Exactly solvable pieces for the spin-1/2 Heisenberg model on a modulated body-centred cubic lattice, J = (1, 1/4)

Spins 1/2 sit on an infinite body-centred cubic lattice with a periodic pattern of couplings. Its 3D cell has four sites (A, B1, B2, C), and B1(0,1,0) is B1 shifted by (0,1,0) cells. Each cell's 16 bonds form two symmetry classes:
class 1, J₁ = 1: A–B1, A–B1(0,1,0), A–B1(0,0,−1), A–B1(1,1,0), A–B2, A–B2(0,0,−1), A–B2(0,−1,−1), A–B2(−1,−1,−1) (making a connected net)
class 2, J₂ = 1/4: B1–C, B1–C(1,0,0), B1–C(0,−1,0), B1–C(0,−1,−1), B2–C, B2–C(1,0,0), B2–C(1,1,0), B2–C(1,1,1) (making a connected net)
H = Σ J Sᵢ·Sⱼ counts each bond once, with ħ = 1. Bound the ground-state energy per site, e.

Decimal bounds are rounded outwards (lower ones down, upper ones up). Gaps and percentages come from the printed numbers.

Let cₖ be the mean of ⟨S·S⟩ over class k. The classes have 2 and 2 bonds per site, so e = 2c₁ + (1/2)c₂. An operator inequality on a small piece, averaged over its symmetry copies, constrains c₁ and c₂ in any state. Minimizing e under such constraints gives a lower bound. A piece's sites are numbered as listed, and a sum of spins shares its letter with its quantum number.

Single bonds allow −3/4 ≤ c₁, c₂ ≤ 1/4, so e ≥ −15/8, with the optimum c = (−3/4, −3/4).

Stars.
(a) On the eight-arm star {A, B1, B2, B1(0,1,0), B1(0,0,−1), B2(0,0,−1), B1(1,1,0), B2(0,−1,−1), B2(−1,−1,−1)}, K = S₂+…+S₉ and T = S₁+K give S₁·K = (1/2)T(T+1) − (1/2)K(K+1) − 3/8, with minimum −5/2 at (K, T) = (4, 7/2) (next −2 at (3, 5/2), then −3/2 at (2, 3/2)). Its eight bonds of class 1 give 8c₁ ≥ −5/2, which the last optimum's −6 violates.
(b) The eight-arm star {B1, A, C, A(0,−1,0), A(0,0,1), C(1,0,0), C(0,−1,0), A(−1,−1,0), C(0,−1,−1)} has the levels of (a). Its bonds 1–2, 1–4, 1–5, 1–8 (class 1) and 1–3, 1–6, 1–7, 1–9 (class 2) give 4c₁ + 4c₂ ≥ −5/2, which the last optimum's −6 violates.
By (a) and (b), e = (3/16)(8c₁) + (1/8)(4c₁ + 4c₂) ≥ −15/32 − 5/16 = −25/32, now at c = (−5/16, −5/16).

Complete multipartite pieces.
(c) On the square {A, A(1,0,0), B1(1,1,0), B2(0,−1,−1)} (opposite corners first), K = S₁+S₂, L = S₃+S₄ and T = K+L give K·L = (1/2)T(T+1) − (1/2)L(L+1) − (1/2)K(K+1), with minimum −2 at (K, L, T) = (1, 1, 0) (next −1 at (1, 1, 1)). Its four bonds of class 1 give 4c₁ ≥ −2, which the last optimum's −5/4 satisfies.
They gain nothing, as c = (−5/16, −5/16) still satisfies all 5 inequalities kept for these pieces. The others aren't listed here.

Trial states give upper bounds.
Put B1 and B2 down and A and C up in every cell. Then 8 of 8 and 8 of 8 bonds are antiparallel, so c = (−1/4, −1/4) and e ≤ −5/8 = −0.625.
On each antiparallel bond of class 1, with i up and j down, now apply exp(−2iθ SˣᵢSʸⱼ), and write s = sin θ, u = cos θ. These gates commute, and a partner of spin S shortens a site's mean spin by u^(2S). Summing 2S over a site's partners gives m = 8 (A), 4 (B1, B2) and 0 (C). With g = uᵐ⁻¹, a gated bond's ⟨S·S⟩ is multiplied by gᵢgⱼ + s(gᵢ + gⱼ), and any other's by u^(2S) for each partner that its ends don't share:
  c₁ = −(1/4)u¹⁰ − (1/4)su³ − (1/4)su⁷
  c₂ = −(1/4)u⁴
At s = 0.16, c ≈ (−0.29460, −0.23736) and e ≤ −0.7078.

Each row keeps the pieces above it, except in the last column. Gaps run from the exact fractions above to the −0.7078 of the gated state, relative to its magnitude.
pieces added | inequalities kept for these pieces (the strongest for each left side) | e ≥ | gap | e ≥ from these and single bonds
single bonds | 4 | −1.8750 | 165% | −1.8750
stars | 7 | −0.7813 | 10% | −0.7813
complete multipartite pieces | 5 | −0.7813 | 10% | −1.1250
The last column also rests on:
  4c₁ + 2c₂ ≥ −5/2, from equal weights on the complete bipartite graph of 2 + 3 sites {B1, B2, A, C, A(0,0,1)}
  for complete multipartite pieces, e = (1/4)(4c₁) + (1/4)(4c₁ + 2c₂) ≥ −1/2 − 5/8 = −9/8
Of the inequalities kept in all rows together, eight aren't printed above, as no bound in the table needs them.

So −0.7813 ≤ e ≤ −0.7078. The gated state leaves slack 0.1432 in (a) and 0.3722 in (b). Multiplied by 3/16 and 1/8, that is 37% and 63% of the gap of 0.0735. With e ≤ −0.7078, single bonds and the lettered inequalities force −0.313 ≤ c₁ ≤ −0.263; −0.362 ≤ c₂ ≤ −0.165. Separable pairs have c₁ ≥ −1/4, so there are entangled bonds in class 1.